Classical Heisenberg spins on the sawtooth chain, with J₁, J₂, J₂′ and J₃

The infinite sawtooth chain has sites (0,0) of type A and (1,1) of type B, repeated with period (2,0), with metric R² = x² + y². Each site has a classical unit vector S in three dimensions, and H = Σ J Sᵢ·Sⱼ, counting each pair once, with couplings labelled by symmetry class.

class | R² | example | pairs per site
1 | 2 | (0,0) to (1,1), A–B | 1
2 | 4 | (0,0) to (2,0), A–A | 1/2
2′ | 4 | (−1,1) to (1,1), B–B | 1/2
3 | 10 | (0,0) to (3,1), A–B | 1

Bound the ground-state energy per site, E₀, for (J₁, J₂, J₂′, J₃) = (−20, −10, −21, 19), (4, 3, 2, −1), (10, 11, 1, 3) and (−10, 9, 5, −3).

Decimal bounds are rounded outwards (lower ones down, upper ones up). Gaps come from the printed bounds.

The Luttinger–Tisza method relaxes |S| = 1 on every site to ⟨|S|²⟩ = 1 on average. The energy is then a quadratic form in Fourier modes, so E₀ ≥ min λ(k), where λ is the lowest eigenvalue of Λ = ½ Σ J e^(ik·r), summed over the separations r from one sublattice to another. Here k·r = ux, and the sublattices are those of (0,0) and (1,1). The nonzero upper entries are
Λ₁₁ = J₂ cos 2u
Λ₁₂ = J₁ cos u + J₃ cos 3u
Λ₂₂ = J₂′ cos 2u

Symmetric points of the zone, with some exact eigenvalues, are:
k₁ = 0°
k₂ = 90°: −J₂′, −J₂

For (−20, −10, −21, 19), in terms of each class's mean C = ⟨Sᵢ·Sⱼ⟩, the energy per site is E = −20C₁ − 5C₂ − (21/2)C₂′ + 19C₃ ≥ −109/2. A squared sum of the spins a, b, c, … of a cluster is never negative, and averaging it over the cluster's symmetry images constrains these means. Brackets give the classes of its pairs. Elaborate squares can do better than simple ones, but are listed only where they match the best bound from λ.
On the right triangle a (0,0), b (2,0), c (1,1) [ac, bc in class 1; ab in 2], L₁ = ⟨|a + b − c|²⟩ = 3 − 4C₁ + 2C₂ ≥ 0.
On the triangle a (−2,0), b (0,0), c (1,1) [bc in 1; ab in 2; ac in 3], L₂ = ⟨|a − b + c|²⟩ = 3 − 2C₁ − 2C₂ + 2C₃ ≥ 0.
On (0,0), (1,1), (3,1) [ab in 1; bc in 2′; ac in 3], L₃ = ⟨|a − b + c|²⟩ = 3 − 2C₁ − 2C₂′ + 2C₃ ≥ 0.
On the sites of L₂, ⟨|a − b + 2c|²⟩ = 6 − 4C₁ − 2C₂ + 4C₃, so L₄ = 3 − 2C₁ − C₂ + 2C₃ ≥ 0. So E + 117/4 = (1/4)L₁ + (5/4)L₂ + (21/4)L₃ + 3L₄ ≥ 0.
In floating point, λ = −21.0902, 10 at the symmetric points. The least found is −27.6689, at k = 42.8°. A grid of N steps along each reciprocal period misses at most B(2π/N)²/8, where B sums bounds on Λ's second derivatives in those phases. With B = 275/4, the grids N = 8, 64, 8192 (refined only where needed, in interval arithmetic) have the least λ = −27.5772, −27.6621, −27.6689, and so prove E₀ ≥ −32.9, −27.745, −27.6690.
Lyons and Kaplan fix ⟨|S|²⟩ on each type of site, so a shift of Λ’s diagonal that sums to zero costs unit spins nothing. Adding −9/22 on A and 9/22 on B lifts the least λ to −27.6657, at k = 42.9°. With B = 275/4, the grid N = 8192 has the least λ = −27.66567, and so proves E₀ ≥ −27.6657.
Coplanar spins at azimuth k·r + φ on the site at r (one φ for each sublattice), with k = 42.9°, φ = (0°, 0°), all at polar angle 90° (as whenever none is given), have C = (0.732543, 0.073238, 0.073238, −0.625243) and E ≤ −27.6656. So −27.6657 ≤ E₀ ≤ −27.6656. Relative to the size of the upper bound, the gaps were 97% (bonds), 5.7% (squares), 0.012% (Luttinger–Tisza) and 0.00036% (Lyons–Kaplan, all from the grid and rounding).

For (4, 3, 2, −1), E = 4C₁ + (3/2)C₂ + C₂′ − C₃ ≥ −15/2.
On (0,0), (−1,1), (1,1) [ab, ac in 1; bc in 2′], L₅ = ⟨|a + b + c|²⟩ = 3 + 4C₁ + 2C₂′ ≥ 0.
On the sites of L₁, L₆ = ⟨|a + b + c|²⟩ = 3 + 4C₁ + 2C₂ ≥ 0.
On the sites of L₂, ⟨|2a + b − c|²⟩ = 6 − 2C₁ + 4C₂ − 4C₃, so L₇ = 3 − C₁ + 2C₂ − 2C₃ ≥ 0. So E + 87/20 = (1/2)L₅ + (11/20)L₆ + (1/5)L₇ + (3/5)(1 − C₃) ≥ 0.
Here λ = −0.5414, −3 at the symmetric points. The least found is −4.2889, at k = 63.4°. With B = 25/4, the grids N = 8, 64, 8192 have the least λ = −4.2477, −4.2849, −4.2889, and so prove E₀ ≥ −4.73, −4.2925, −4.2890. The eigenvector there would need |S|² = (1.11, 0.89) on the sublattices.
Adding 7/24 on A and −7/24 on B lifts the least λ to −4.2731, at k = 63°. With B = 25/4, the grid N = 8192 has the least λ = −4.2731, and so proves E₀ ≥ −4.2732.
Coplanar spins with k = 63°, φ = (0°, 180°) have C = (−0.45399, −0.58779, −0.58779, 0.98769) and E ≤ −4.2731. So −4.2732 ≤ E₀ ≤ −4.2731. The gaps were 76% (bonds), 1.8% (squares), 0.37% (Luttinger–Tisza) and 0.0023% (Lyons–Kaplan, all from the grid and rounding).

For (10, 11, 1, 3), E = 10C₁ + (11/2)C₂ + (1/2)C₂′ + 3C₃ ≥ −19.
On the sites of L₂, L₈ = ⟨|a + b + c|²⟩ = 3 + 2C₁ + 2C₂ + 2C₃ ≥ 0.
On the parallelogram a (0,0), b (2,0), c (−1,1), d (1,1) [ac, ad, bd in 1; ab in 2; cd in 2′; bc in 3], ⟨|a + b + c + d|²⟩ = 4 + 6C₁ + 2C₂ + 2C₂′ + 2C₃, so L₉ = 2 + 3C₁ + C₂ + C₂′ + C₃ ≥ 0.
On the sites of L₉, L₁₀ = ⟨|a + b + 2c − d|²⟩ = 7 + 2C₂ − 4C₂′ + 4C₃ ≥ 0. So E + 37/4 = (11/8)L₆ + (3/4)L₈ + L₉ + (1/8)L₁₀ ≥ 0.
Here λ = −7.9284, −11 at the symmetric points. The least found is −11, at k₂. That is weaker than the bound so far. The eigenvector at 90° would need |S|² = (2, 0) on the sublattices.
Adding 54/25 on A and −54/25 on B lifts the least λ to −8.8413, at k₁. With B = 81/4, the grid N = 8192 has the least λ = −8.8413, and so proves E₀ ≥ −8.8414.
Collinear spins with k = 0°, φ = (0°, 180°) have C = (−1, 1, 1, −1) and E = −7. Coplanar spins with k = 90°, φ = (180°, 0°) and polar angles (126.2°, 0°) have C = (−0.59061, −0.30237, 1, −0.59061) and E ≤ −8.8409. So −8.8414 ≤ E₀ ≤ −8.8409. The gaps were 115% (bonds), 4.6% (squares) and 0.0057% (Lyons–Kaplan).

For (−10, 9, 5, −3), E = −10C₁ + (9/2)C₂ + (5/2)C₂′ − 3C₃ ≥ −20.
On the sites of L₉, ⟨|a + b − c − d|²⟩ = 4 − 6C₁ + 2C₂ + 2C₂′ − 2C₃, so L₁₁ = 2 − 3C₁ + C₂ + C₂′ − C₃ ≥ 0.
On the sites of L₂, L₁₂ = ⟨|a + b − c|²⟩ = 3 − 2C₁ + 2C₂ − 2C₃ ≥ 0. So E + 31/4 = (1/2)L₁ + (5/2)L₁₁ + (1/4)L₁₂ + (1/2)(1 + C₂) ≥ 0.
Here λ = −6.1529, −9 at the symmetric points. The least found is −9, at k₂. That is weaker than the bound so far. The eigenvector at 90° would need |S|² = (2, 0) on the sublattices.
Adding 199/100 on A and −199/100 on B lifts the least λ to −7.0187, at k = 88°. With B = 73/4, the grid N = 8192 has the least λ = −7.0187, and so proves E₀ ≥ −7.0188.
Coplanar spins with k = 87.8°, φ = (0°, 0°) have C = (0.03839, −0.99705, −0.99705, −0.11494) and E ≤ −7.0184. So −7.0188 ≤ E₀ ≤ −7.0184. The gaps were 185% (bonds), 10% (squares) and 0.0057% (Lyons–Kaplan, at the level of rounding).